The first electron miniband of a nonpolar GaN/AlGaN superlattice with six layers in 13.2 nm

At zero in-plane momentum, an electron's envelope u(z) has H = −(d/dz) p (d/dz) + V, with p = (38.1/m) meV nm² for a relative mass m. These model layers repeat without end:

layer | material | d (nm) | V (meV) | m
1 | Al0.25Ga0.75N | 1.2 | 400 | 0.23
2 | GaN | 4 | 0 | 0.2
3 | Al0.5Ga0.5N | 0.5 | 850 | 0.26
4 | Al0.1Ga0.9N | 3.5 | 160 | 0.21
5 | Al0.5Ga0.5N | 0.5 | 850 | 0.26
6 | GaN | 3.5 | 0 | 0.2

Enclose miniband 1 for all Bloch vectors, in meV.

All bounds are rounded outwards (lower ones down, upper ones up). Widths, gaps and percentages come from the printed bounds.

A free (Neumann) cut lets u jump, so it can only lower the levels. A hard (Dirichlet) one forces u = 0, and can only raise them. Neither leaves any dependence on the Bloch vector. Cutting all six interfaces leaves boxes with levels V + p(jπ/d)², from j = 0 if free and j = 1 if hard. Here p ≈ 165.65, 190.5, 146.54, 181.4, 146.54, 190.5 and pπ²/d² ≈ 1135, 117.5, 5785, 146.2, 5785, 153.5. Rounded outwards, the free levels start 0, 0 and the hard ones 118, 154.

Cutting through the middles of layers 1, 3 and 5 leaves three wells.

between layers | lowest free levels ≥ | lowest hard levels ≤
1 and 3 | 52.39, 212.80 | 80.55, 322.38
3 and 5 | 215.48 | 268.45
5 and 1 | 62.45 | 100.22

Sorted, these put miniband 1 in [52.39, 80.55] and miniband 2 above 62.45, which doesn't separate them.

Each level is certified by a count. A layer's solution with end values u and w gives ⟨H − E⟩ = a(u² + w²) − 2buw, where q = √(|E − V|/p), a = pq cot qd and b = pq/sin qd (hyperbolic if E < V). Adding these forms gives an exact Schur complement, a cyclic matrix in which neighbouring interfaces couple by −b (the last by +b if u is antiperiodic). So the levels below E number Σ ⌊qd/π⌋, over layers with E > V, plus that matrix's negative pivots (Wittrick–Williams).

By Floquet theory the bottom of miniband 1 is the first periodic level. At E = 62.82, with p and q unrounded in the later columns:

layer | E − V | q | qd | a | b
1 | −337.18 | 1.4267 | 1.712 | 252.254 | 88.189
2 | 62.82 | 0.5743 | 2.297 | −97.154 | 146.309
3 | −787.18 | 2.3177 | 1.159 | 413.852 | 236.477
4 | −97.18 | 0.7319 | 2.562 | 134.374 | 20.620
5 | −787.18 | 2.3177 | 1.159 | 413.852 | 236.477
6 | 62.82 | 0.5743 | 2.010 | −51.378 | 120.859

From the interface before layer 1, the diagonal is 200.876, 155.100, 316.698, 548.226, 548.226, 362.474 and the corner entry −120.859. These rounded entries have pivots 201, 116, 133, 127, 545, 0.89, of the same signs as the exact ones, so the count is 0 + 0 = 0 and the bottom is above 62.82.

The top of miniband 1 is the first antiperiodic level. At E = 63.05:

layer | E − V | q | qd | a | b
1 | −336.95 | 1.4262 | 1.711 | 252.187 | 88.214
2 | 63.05 | 0.5753 | 2.301 | −98.159 | 147.126
3 | −786.95 | 2.3174 | 1.159 | 413.820 | 236.491
4 | −96.95 | 0.7310 | 2.559 | 134.225 | 20.659
5 | −786.95 | 2.3174 | 1.159 | 413.820 | 236.491
6 | 63.05 | 0.5753 | 2.014 | −51.965 | 121.290

From the interface before layer 1, the diagonal is 200.222, 154.028, 315.661, 548.045, 548.045, 361.855 and the corner entry 121.290. These rounded entries have pivots 200, 115, 128, 110, 544, −1.3, of the same signs as the exact ones, so the count is 0 + 1 = 1 and the top is below 63.05.

Bisecting on the same count gives the levels for each choice of cut:

cut at | bottom ≥ | top ≤ | excess over the last row's width | time
every interface | 0 | 118 | 5.4×10⁴% | –
every barrier | 52.39 | 80.55 | 1.3×10⁴% | 0.3 s
middle of layer 1 only | 59.7 | 71.4 | 5267% | 92 ms on average
middle of layer 2 only | 57.9 | 78.8 | 9487% | –
middle of layer 3 only | 55.7 | 68.7 | 5863% | –
middle of layer 4 only | 62.781 | 63.089 | 41% | –
middle of layer 5 only | 60.88 | 63.69 | 1189% | –
middle of layer 6 only | 60.15 | 65.24 | 2235% | –
no cut | 62.825 | 63.043 | – | 77 ms

The free cut in layer 3 loses about 7.1 at the bottom. Adding γu² just after it and subtracting γu² just before it changes nothing in the uncut crystal, but makes the bound 60.691 at γ = −130, 62.804 at γ = −250 and −1002.248 at γ = −510 meV nm. These γ are chosen from the uncut crystal's edge state, as about half, once and twice its p(du/dz)/u ≈ −254 there.

With no cut, the bottom is also at most 62.826 and the top at least 63.042, so the width lies in [0.216, 0.218]. Miniband 2 starts in [82.008, 82.009], so the gap above lies in [18.965, 18.967].